Closed walks for free fermions on an infinite decorated chain of four sites per cell

Each site has one fermion mode, and the number of particles is free. H is the sum of h over all shifts of the site numbers by multiples of 4. Enclose the ground-state energy per cell, e₀, for
  (a) h = (−2c₁†c₂ − c₁†c₄ − c₂†c₆ − 2c₃†c₄ − c₃†c₅ − c₄†c₆ − 2c₄†c₇ − c₄†c₈ + h.c.)
  (b) h = (−c₁†c₂ + c₁†c₄ + c₂†c₆ − c₃†c₄ − c₃†c₅ + c₄†c₆ + c₄†c₇ − c₄†c₈ + h.c.)
  (c) h = (−c₁†c₂ − c₁†c₄ − c₂†c₆ + c₃†c₄ − c₃†c₅ + c₄†c₆ + c₄†c₇ + c₄†c₈ + h.c.) − c₁†c₁ − c₂†c₂ + c₃†c₃ − c₄†c₄

Bounds, including intermediate ones, are rounded outwards (lower ones down, upper ones up). Percentages come from the rounded numbers as printed.

(a) Let T be the one-particle matrix, with traces per cell. Filling its negative levels gives e₀ = (tr T − S)/2, with S = tr |T|. S is bounded through the traces of powers of T, which are sums over closed walks. Here tr T = 0. Applied to each site's unit vector, T, T² and T³ give the nonzero amplitudes (with × marking repeats)
  site 1: {−2, −1 ×2}, {1, 2 ×4, 3, 5, 6}, {−23, −22, −20, −10, −9 ×2, −7, −6, −4 ×3, −2 ×7, −1}
  site 2: {−2, −1 ×3}, {1 ×2, 2 ×3, 3, 4 ×2, 7}, {−28, −22, −16 ×2, −10, −8 ×2, −7 ×2, −4 ×3, −3, −2 ×2, −1 ×2}
  site 3: {−2 ×2, −1}, {2 ×6, 3, 4 ×3, 9}, {−37, −34, −20, −10 ×6, −8 ×2, −7, −6 ×2, −4 ×2, −3, −2 ×3}
  site 4: {−2 ×2, −1 ×4}, {1 ×3, 2 ×5, 3, 4 ×3, 5, 12}, {−37, −34, −28 ×3, −23, −16, −10 ×4, −8, −7 ×2, −6, −4 ×2, −3 ×2, −2 ×2, −1 ×3}
Their squared norms add up to tr T² = 6 + 7 + 9 + 12 = 34, tr T⁴ = 87 + 104 + 162 + 249 = 602 and tr T⁶ = 1837 + 2173 + 3827 + 6321 = 14158. By Hölder's inequality, √((tr T²)³/tr T⁴) ≤ S ≤ √(n tr T²) for n sites. That is √(34³/602) ≤ S ≤ √(4·34), or 8.0801 ≤ S ≤ 11.6620.

By the rows' sums of absolute values, every level has a size x between 0 and 8. Sum over the levels a polynomial that is nonnegative there, and whose only odd power is x:
  (2x − 5)²(8 − x)(x + 13) = −4x⁴ + 491x² − 2205x + 2600, so S ≤ (−4·602 + 491·34 + 2600·4)/2205 ≤ 11.1955
  (x² − 7x + 10)²(x² + 14x + 59) = x⁶ − 68x⁴ + 2211x² − 6860x + 5900, so S ≤ (14158 − 68·602 + 2211·34 + 5900·4)/6860 ≤ 10.4951
  x(x − 4)²(8 − x)(x² + 16x + 72) = −x⁶ + 104x⁴ − 3712x² + 9216x, so S ≥ (14158 − 104·602 + 3712·34)/9216 ≥ 8.4372
Finally, e₀ = −S/2.

Hence −5.2476 ≤ e₀ ≤ −4.2186, a gap of 24% of the upper bound's depth below the spectrum's mean (at 0). A grid of wavevectors gives −5.044 (uncertified).

(b) Here tr T = 0. Applied to each site's unit vector, T, T² and T³ give the nonzero amplitudes
  site 1: {−1 ×2, 1}, {−1 ×5, 1, 3}, {−5, −3, −1 ×8, 1 ×4, 7}
  site 2: {−1, 1 ×3}, {−1 ×2, 1 ×3, 4}, {−5, −1 ×5, 1 ×4, 2, 5 ×2, 6}
  site 3: {−1 ×2, 1}, {−1 ×5, 1 ×3, 3}, {−6, −3, −2, −1 ×5, 1 ×3, 2 ×3, 8}
  site 4: {−1 ×3, 1 ×3}, {−1 ×8, 1 ×3, 6}, {−10 ×2, −6, −2, −1 ×4, 1 ×7, 2, 4, 6, 7, 8}
So tr T² = 3 + 4 + 3 + 6 = 16, tr T⁴ = 15 + 21 + 17 + 47 = 100 and tr T⁶ = 95 + 124 + 133 + 420 = 772. By Hölder's inequality, √(16³/100) ≤ S ≤ √(4·16), or 6.4 ≤ S ≤ 8.

Now x ≤ 6:
  (x − 2)²(6 − x)(x + 10) = −x⁴ + 72x² − 256x + 240, so S ≤ (−100 + 72·16 + 240·4)/256 = 503/64 ≤ 7.8594
  (x² − 5x + 6)²(x² + 10x + 31) = x⁶ − 32x⁴ + 583x² − 1500x + 1116, so S ≤ (772 − 32·100 + 583·16 + 1116·4)/1500 = 7.576
Finally, e₀ = −S/2.

Hence −3.788 ≤ e₀ ≤ −3.2, a gap of 18% of the upper bound's depth below the spectrum's mean (at 0). A grid of wavevectors gives −3.692.

(c) Here tr T = −2. Applied to each site's unit vector, T, T² and T³ give the nonzero amplitudes
  site 1: {−1 ×4}, {−3, −1 ×4, 1, 2 ×2, 4}, {−12, −10, −8 ×2, −4, −2, −1 ×7, 1 ×2, 2 ×3, 5}
  site 2: {−1 ×4, 1}, {−2, 1 ×5, 2 ×4, 5}, {−13, −10, −8 ×2, −4, −3 ×2, −2 ×2, −1 ×5, 1 ×3, 2, 11}
  site 3: {−1, 1 ×3}, {−1 ×2, 1 ×6, 2 ×2, 4}, {−8, −2 ×2, −1 ×3, 1 ×3, 2 ×3, 4 ×2, 6, 8, 10}
  site 4: {−1 ×2, 1 ×5}, {−3, −2, −1 ×4, 1 ×6, 2 ×2, 7}, {−12, −11, −2, −1 ×3, 1 ×6, 2 ×3, 5, 8, 10, 11, 14 ×2}
So tr T² = 4 + 5 + 4 + 7 = 20, tr T⁴ = 38 + 50 + 32 + 80 = 200 and tr T⁶ = 438 + 572 + 322 + 992 = 2324. By Hölder's inequality, √(20³/200) ≤ S ≤ √(4·20), or 6.3245 ≤ S ≤ 8.9443.

Now x ≤ 7:
  (x − 2)²(7 − x)(x + 11) = −x⁴ + 89x² − 324x + 308, so S ≤ (−200 + 89·20 + 308·4)/324 = 703/81 ≤ 8.6791
  (x² − 5x + 5)²(x² + 10x + 30) = x⁶ − 35x⁴ + 575x² − 1250x + 750, so S ≤ (2324 − 35·200 + 575·20 + 750·4)/1250 = 7.8592
  x(x − 3)²(7 − x)(13x² + 169x + 600) = −13x⁶ + 934x⁴ − 19953x² + 37800x, so S ≥ (13·2324 − 934·200 + 19953·20)/37800 ≥ 6.4146
Finally, e₀ = (−2 − S)/2.

Hence −4.9296 ≤ e₀ ≤ −4.2073, a gap of 23% of the upper bound's depth below the spectrum's mean (at −1). A grid of wavevectors gives −4.781.